Heat-bath dynamics of the paths of a 3-state Markov chain

A doubly infinite sequence of the letters a, b, c is a stationary Markov chain, whose transition matrix is [[2,2,2], [3,1,2], [2,3,1]]/6. At rate 1 each site is redrawn given all the others. Bound the generator's gap Δ in equilibrium.

All bounds are rounded outwards (lower ones down, upper ones up). The percentage width comes from the printed bounds, as does the percentage after “at least”, which is rounded down.

Minus the generator is H = Σhᵢ, with projectors hᵢ = 1 − (conditional average over site i). In each context, with a dot for that site, the odds of a:b:c are
2:3:2 in a·a
2:1:3 in a·b
2:2:1 in a·c
6:3:4 in b·a
6:1:6 in b·b
3:1:1 in b·c
4:9:2 in c·a
4:3:3 in c·b
4:6:1 in c·c

Path coupling gives Δ ≥ κ if a one-site difference between two copies always heals faster, by κ, than it spreads. The difference heals at rate 1, and spreads at the total variation by which it shifts a neighbour's law. When the site beyond is a, b, c, that is:
difference | left | right | worst total
a/b | 11/42, 2/13, 3/10 | 18/91, 5/39, 1/5 | 1/2
a/c | 4/35, 9/65, 16/165 | 6/35, 1/5, 8/55 | 22/65
b/c | 3/10, 17/65, 27/110 | 24/65, 29/130, 19/55 | 87/130
So κ = 1 − 87/130 = 43/130.

On 2 free sites (in parentheses) between fixed ones, the slowest blocks of H are
a(aa,ab,ac,ba,bb,bc,ca,cb,cc)a: characteristic polynomial x(x − 2)⁴(15925x⁴ − 63700x³ + 93942x² − 60484x + 14329), eigenvalues 0, 0.695, 0.910, 1.09, 1.30, …
a(aa,ab,ac,ba,bb,bc,ca,cb,cc)c: eigenvalues 0, 0.707, 0.915, 1.09, 1.29, …
c(aa,ab,ac,ba,bb,bc,ca,cb,cc)a: eigenvalues 0, 0.706, 0.918, 1.08, 1.29, …
c(aa,ab,ac,ba,bb,bc,ca,cb,cc)c: [[440,−132,−66,−198,0,0,−44,0,0], [−132,396,−66,0,−99,0,0,−99,0], [−132,−132,474,0,0,−180,0,0,−30], [−88,0,0,264,−66,−66,−44,0,0], [0,−132,0,−198,495,−66,0,−99,0], [0,0,−120,−198,−66,414,0,0,−30], [−88,0,0,−198,0,0,496,−180,−30], [0,−132,0,0,−99,0,−120,381,−30], [0,0,−120,0,0,−180,−120,−180,600]]/330, eigenvalues 0, 0.712, 0.924, 1.08, 1.29, …

A short certificate, checked exactly, is M = {h₁,h₂} + ΣᵢΣ_P aᵢ(P) Pᵢ ≥ 0, where h = ΣP, with one projector P for each context:
context | a₁, a₂ | 1 − Σa
a·a, a·c, c·c | 0.3, 0.25 | 0.45
a·b | 0.32, 0.23 | 0.45
b·a | 0.2, 0.35 | 0.45
b·b | 0.4, 0.15 | 0.45
b·c | 0.16, 0.39 | 0.45
c·a | 0.22, 0.33 | 0.45
c·b | 0.35, 0.2 | 0.45
The anticommutators have total weight 1 at distance 1, as in H², and farther terms commute and have products ≥ 0. So the translates of M add up to at most H² − 0.45H, and Δ ≥ 0.45.

The transfer matrix on a, b, c is [[2,2,2], [3,1,2], [2,3,1]]/6. From (6x + 1)²(x − 1) = 0 its top eigenvalue is 1, with left vector (19, 16, 14) and right (1, 1, 1). So P(aa) = 19/147, P(ab) = 19/147, P(ac) = 19/147, P(ba) = 8/49, P(bb) = 8/147, P(bc) = 16/147, P(ca) = 2/21, P(cb) = 1/7, P(cc) = 1/21.

Upper bounds. A test function Σₓe^(ikx)uₓ gives Δ ≤ f/S, its Dirichlet form over its variance, per site. Below, [w] is 1 where the string w occurs and 0 elsewhere. For u = [b] − [c] at k = π, f sums probability × rate × |change|² over one direction of each move that contributes: a(b→a)a 19/294 × 2/7 × 1; a(b→a)b 19/882 × 1/3 × 1; a(b→a)c 19/441 × 2/5 × 1; a(c→a)a 19/441 × 2/7 × 1; a(c→a)b 19/294 × 1/3 × 1; a(c→a)c 19/882 × 2/5 × 1; a(c→b)a 19/441 × 3/7 × 4; a(c→b)b 19/294 × 1/6 × 4; a(c→b)c 19/882 × 2/5 × 4; b(b→a)a 4/147 × 6/13 × 1; b(b→a)b 4/441 × 6/13 × 1; b(b→a)c 8/441 × 3/5 × 1; b(c→a)a 16/441 × 6/13 × 1; b(c→a)b 8/147 × 6/13 × 1; b(c→a)c 8/441 × 3/5 × 1; b(c→b)a 16/441 × 3/13 × 4; b(c→b)b 8/147 × 1/13 × 4; b(c→b)c 8/441 × 1/5 × 4; c(b→a)a 1/14 × 4/15 × 1; c(b→a)b 1/42 × 2/5 × 1; c(b→a)c 1/21 × 4/11 × 1; c(c→a)a 1/63 × 4/15 × 1; c(c→a)b 1/42 × 2/5 × 1; c(c→a)c 1/126 × 4/11 × 1; c(c→b)a 1/63 × 3/5 × 4; c(c→b)b 1/42 × 3/10 × 4; c(c→b)c 1/126 × 6/11 × 4. S is the Fourier sum of the covariances at all distances, and both come from unrounded values. The best few distinct bounds from each length of string, with k the best multiple of π/2 or π/3 for each u:
u | mean | covariance at distance 0, 1, … | k | S | f | Δ ≤
[b] | 16/49 | 528/2401, −376/7203, 244/21609 | π | 432/1225 | 0.1914 | 0.543
[c] | 2/7 | 10/49, −5/147, 5/882 | π | 2/7 | 0.187 | 0.655
[a] − [b] | 3/49 | 1706/2401, −811/7203, 769/43218 | π | 1198/1225 | 0.6525 | 0.668
[b] − [c] | 2/49 | 1466/2401, −1090/7203, 0.0335 | π | 1222/1225 | 0.528 | 0.530
[bc] | 16/147 | 0.0970, −256/21609, 136/21609 | π | 304/2205 | 3352/24255 | 419/418
[cb] | 1/7 | 6/49, −1/49, 1/294 | π | 6/35 | 0.1595 | 0.931
[bcb] | 8/147 | 0.0515, −64/21609, 44/7203 | π | 808/11025 | 0.0940 | 1.29
[cbc] | 1/21 | 20/441, −1/441, 5/882 | π | 4/63 | 0.0864 | 1.37
Optimizing u on 2, 3, 4, 5 sites (6, 18, 54, 162 parameters, 0.2 s) gives Δ ≤ 0.5187, 0.517622, 0.517604, 0.517603 at k = π.

Lower bounds. Let εₘ be the least nonzero level of m consecutive terms with the worst fixed boundary. Terms more than 1 apart commute, so their products are ≥ 0, and ‖h‖ ≤ 1. Squaring the block and adding its translates, as Knabe did, then gives Δ ≥ (mεₘ − 1)/(m − 1). Gosset and Mozgunov's weights j(m + 1 − j) on the terms give (35/32)(ε₅ − 1/7) at m = 5. More flexibly, a semidefinite program makes Σᵢⱼhᵢhⱼ/(m − |i − j|) − γΣhᵢ/m + Y⊗1 − 1⊗Y ≥ 0 on the block, where Y acts on the excited states of m − 1 terms, within each class of strings that they connect. Over all translates Y cancels and only distant products are missing, so H² ≥ γH and Δ ≥ γ.
m | largest matrix | εₘ ≥ | that boundary | Knabe | Gosset–Mozgunov | unknowns in Y | γ | seconds
2 | 9 | 0.6952 | a…a | 0.3904 | 0.3904 | 27 | 0.498 | 0.06
3 | 27 | 0.6107 | a…a | 0.416 | 0.431 | 324 | 0.5161 | 0.2
4 | 81 | 0.5771 | a…a | 0.436 | 0.448 | 3159 | 0.517558 | 10
5 | 243 | 0.5585 | a…c | 0.448 | 0.454 | – | not run | 0.3

What mattered at m = 3. Each version of that inequality is limited by a worst block state (uncertified), whose products at distance 0, 1, … add up to about the best γ, in units of its energy. With Y = 0 it has 24, 50, 26% of its energy on successive terms, whereas Y forces equal shares.
version | % of its energy in the leading contexts | products by distance | γ
Y = 0 | a·a: 29, c·a: 15, a·b: 14, b·a: 12, the rest: 30 | 1.000, −0.584, 0.002 | 0.417
no products beyond distance 1 | a·a: 20, c·a: 13, b·a: 13, a·b: 12, the rest: 42 | 1.000, −0.497 | 0.503
full | a·a: 20, c·a: 14, a·b: 12, a·c: 12, the rest: 42 | 1.000, −0.486, 0.002 | 0.5161

So 0.517558 ≤ Δ ≤ 0.517603, a width of 0.0087% of the upper bound. The level ε₅ exceeds Δ by at least 7.9%.